Adding strictly correlated dipoles to 7 sites of a square lattice

A finite lattice model has any number of dipoles, at most one per site. The sites are A (1,0), B (2,0), C (0,1), D (1,1), E (2,1), F (1,2), G (2,2):

    A B
  C D E
    F G

The dipolar pair energy 216/r³ is rounded to w = 216, 76, 27, 19 at squared distances r² = 1, 2, 4, 5. For 0 ≤ x ≤ 0.95 the mean occupations are ρ = A 0.4, B 0.05 + x, C x, D 0.65, E 0.55, F 0.4, G 0.05 + x. A plan is a mixture of configurations (lists of occupied sites) with these means, and V(x) is the least mean repulsion of any plan.

The pair energies are
    B  C   D   E   F   G
A 216 76 216  76  27  19
B     19  76 216  19  27
C        216  27  76  19
D            216 216  76
E                 76 216
F                    216

Lower bounds. For a potential u on the sites, let c be the least of repulsion minus summed u over the 128 configurations. Averaging over a plan gives V(x) ≥ c + Σ u_i ρ_i(x), a line of slope u_B + u_C + u_G. Each u below is optimal at the stated x, and a configuration that attains c is in brackets.
1. At x = 0, u = (216, 76, 179, 469, 216, 216, 76) has c = 358 − 827 = −469 (ACEF) and Σuρ = 604.05 + 331x, so V ≥ 135.05 + 331x.
2. At x = 0.95, u = (478, 497, 281, 739, 675, 478, 497) has c = 1325 − 2906 = −1581 (ABCEFG) and Σuρ = 1283.7 + 1275x, so V ≥ −297.3 + 1275x.
3. Lines 1 and 2 cross at x ≈ 0.46, where u = (311, 311, 254, 715, 640, 311, 311) has c = 358 − 1516 = −1158 (ACEF) and Σuρ = 1096.65 + 876x, so V ≥ −61.35 + 876x.
4. Lines 1 and 3 cross at x ≈ 0.36, where u = (292, 160, 243, 685, 357, 292, 160) has c = 358 − 1184 = −826 (ACEF) and Σuρ = 891.2 + 563x, so V ≥ 65.2 + 563x.
5. Lines 2 and 3 cross at x ≈ 0.59, where u = (451, 459, 254, 707, 648, 451, 459) has c = 630 − 2076 = −1446 (ABDG) and Σuρ = 1222.65 + 1172x, so V ≥ −223.35 + 1172x.
6. Lines 1 and 4 cross at x ≈ 0.30, where u = (235, 103, 179, 507, 243, 235, 103) has c = 358 − 892 = −534 (ACEF) and Σuρ = 661.5 + 385x, so V ≥ 127.5 + 385x.
7. Lines 3 and 4 cross at x ≈ 0.40, where u = (292, 292, 243, 685, 621, 292, 292) has c = 358 − 1448 = −1090 (ACEF) and Σuρ = 1049.6 + 827x, so V ≥ −40.4 + 827x.
8. Lines 3 and 5 cross at x ≈ 0.55, where u = (311, 319, 254, 707, 648, 311, 319) has c = 358 − 1524 = −1166 (ACEF) and Σuρ = 1096.65 + 892x, so V ≥ −69.35 + 892x.
9. Lines 2 and 5 cross at x ≈ 0.72, where u = (462, 470, 265, 718, 659, 462, 470) has c = 828 − 2318 = −1490 (ABCEF) and Σuρ = 1245.75 + 1205x, so V ≥ −244.25 + 1205x.
10. Lines 1 and 6 cross at x ≈ 0.14, where u = (235, 95, 179, 507, 235, 235, 95) has c = 358 − 884 = −526 (ACEF) and Σuρ = 656.3 + 369x, so V ≥ 130.3 + 369x.
11. Lines 3 and 7 cross at x ≈ 0.43, where u = (303, 303, 254, 707, 632, 303, 303) has c = 358 − 1492 = −1134 (ACEF) and Σuρ = 1079.85 + 860x, so V ≥ −54.15 + 860x.
12. Lines 5 and 9 cross at x ≈ 0.63, where u = (451, 470, 254, 685, 648, 451, 470) has c = 828 − 2274 = −1446 (ABCEF) and Σuρ = 1209.45 + 1194x, so V ≥ −236.55 + 1194x.
13. Lines 2 and 9 cross at x ≈ 0.76, where u = (478, 486, 281, 750, 675, 478, 486) has c = 828 − 2398 = −1570 (ABCEF) and Σuρ = 1289.75 + 1253x, so V ≥ −280.25 + 1253x.

Upper bounds. At both ends, and wherever the highest line changes, a plan attains it:
x = 0: 0.35 AEF + 0.25 D + 0.2 DE + 0.05 AD + 0.05 BD + 0.05 DF + 0.05 DG costs 0.35·179 + 0.25·0 + 0.2·216 + 0.05·216 + 0.05·76 + 0.05·216 + 0.05·76 = 135.05.
Lines 1 and 10, x = 4.75/38 = 0.125: 0.225 AEF + 0.2 DE + 0.175 BD + 0.175 DG + 0.125 ACEF + 0.05 AD + 0.05 DF costs 0.225·179 + 0.2·216 + 0.175·76 + 0.175·76 + 0.125·358 + 0.05·216 + 0.05·216 = 176.425.
Lines 10 and 6, x = 2.8/16 = 0.175: 0.2 DE + 0.175 ACEF + 0.175 AEF + 0.175 BD + 0.175 DG + 0.05 ADG + 0.05 BDF costs 0.2·216 + 0.175·358 + 0.175·179 + 0.175·76 + 0.175·76 + 0.05·311 + 0.05·311 = 194.875.
Lines 6 and 4, x = 62.3/178 = 0.35: 0.35 ACEF + 0.35 BDG + 0.2 DE + 0.05 ADG + 0.05 BDF costs 0.35·358 + 0.35·179 + 0.2·216 + 0.05·311 + 0.05·311 = 262.25.
Lines 4 and 7, x = 105.6/264 = 0.4: 0.45 BDG + 0.35 ACEF + 0.05 ADE + 0.05 CDE + 0.05 DE + 0.05 DEF costs 0.45·179 + 0.35·358 + 0.05·508 + 0.05·459 + 0.05·216 + 0.05·508 = 290.4.
Lines 7 and 11, x = 13.75/33 = 5/12: 0.45 BDG + 0.35 ACEF + 1/15 CDE + 0.05 ADE + 0.05 DEF + 1/60 BDE + 1/60 DEG costs 0.45·179 + 0.35·358 + (1/15)·459 + 0.05·508 + 0.05·508 + (1/60)·508 + (1/60)·508 = 18251/60.
Lines 11 and 3, x = 7.2/16 = 0.45: 0.35 ACEF + 0.35 BDG + 0.1 BCDG + 0.05 ADE + 0.05 BDE + 0.05 DEF + 0.05 DEG costs 0.35·358 + 0.35·179 + 0.1·433 + 0.05·508 + 0.05·508 + 0.05·508 + 0.05·508 = 332.85.
Lines 3 and 8, x = 8/16 = 0.5: 0.35 ACEF + 0.3 BDG + 0.15 BCDG + 0.05 ADEG + 0.05 BDE + 0.05 BDEF + 0.05 DEG costs 0.35·358 + 0.3·179 + 0.15·433 + 0.05·819 + 0.05·508 + 0.05·819 + 0.05·508 = 376.65.
Lines 8 and 5, x = 154/280 = 0.55: 0.35 ACEF + 0.25 BDG + 0.2 BCDG + 0.1 BDEG + 0.05 ADEG + 0.05 BDEF costs 0.35·358 + 0.25·179 + 0.2·433 + 0.1·827 + 0.05·819 + 0.05·819 = 421.25.
Lines 5 and 12, x = 13.2/22 = 0.6: 0.35 ACEF + 0.25 BCDG + 0.2 BDEG + 0.1 BDG + 0.05 ABDG + 0.05 BDFG costs 0.35·358 + 0.25·433 + 0.2·827 + 0.1·179 + 0.05·630 + 0.05·630 = 479.85.
Lines 12 and 9, x = 7.7/11 = 0.7: 0.35 BCDG + 0.2 BDEG + 0.15 ACEF + 0.1 ABCEF + 0.1 ACEFG + 0.05 ABDG + 0.05 BDFG costs 0.35·433 + 0.2·827 + 0.15·358 + 0.1·828 + 0.1·828 + 0.05·630 + 0.05·630 = 599.25.
Lines 9 and 13, x = 36/48 = 0.75: 0.4 BCDG + 0.2 ABCEF + 0.15 ACEFG + 0.15 BDEG + 0.05 ADEG + 0.05 BDFG costs 0.4·433 + 0.2·828 + 0.15·828 + 0.15·827 + 0.05·819 + 0.05·630 = 659.5.
Lines 13 and 2, x = 17.05/22 = 0.775: 0.35 BCDG + 0.175 ABCEF + 0.175 ACEFG + 0.125 BDEG + 0.075 BCDEG + 0.05 ABDG + 0.05 BDFG costs 0.35·433 + 0.175·828 + 0.175·828 + 0.125·827 + 0.075·1108 + 0.05·630 + 0.05·630 = 690.825.
x = 0.95: 0.4 BCDG + 0.35 ABCEFG + 0.2 BCDEG + 0.05 ABDFG costs 0.4·433 + 0.35·1325 + 0.2·1108 + 0.05·1108 = 913.95.
Mixing neighbouring plans attains it in between, so V is exact throughout. Its greatest sag below its end-to-end chord is 172.61, and relative to that the largest gap was 31% with 2 lines, 8.0% with 3, 7.6% with 4, 5.0% with 5, 1.6% with 6 to 8, 0.42% with 9 to 11 and 0.22% with 12.

At a kink two potentials are optimal, so their difference stops a combination of counts n from fluctuating:
x | slope | in every optimal plan
0.125 | 331 → 369 | 2n(D) + n(ABEFG) = 3
0.175 | 369 → 385 | n(BEG) = 1
0.35 | 385 → 563 | 178n(D) + 114n(E) + 64n(C) + 57n(ABFG) = 292, and also n(CD) = 1
0.4 | 563 → 827 | 2n(E) + n(BG) = 2
5/12 | 827 → 860 | 2n(D) + n(ABCEFG) = 4
0.45 | 860 → 876 | n(ABDEFG) = 3
0.5 | 876 → 892 | n(BEG) − n(D) = 1
0.55 | 892 → 1172 | n(ABFG) = 2
0.6 | 1172 → 1194 | n(BG) − 2n(D) = 0
0.7 | 1194 → 1205 | 3n(D) + n(ACEF) = 4
0.75 | 1205 → 1253 | 2n(D) + n(ABCEFG) = 5
0.775 | 1253 → 1275 | n(BG) − n(D) = 1
For any bias b between 892 and 1172, V(x) − bx is least at x = 0.55. The mean total is whole at x = 0.3 and 19/30, with no kink.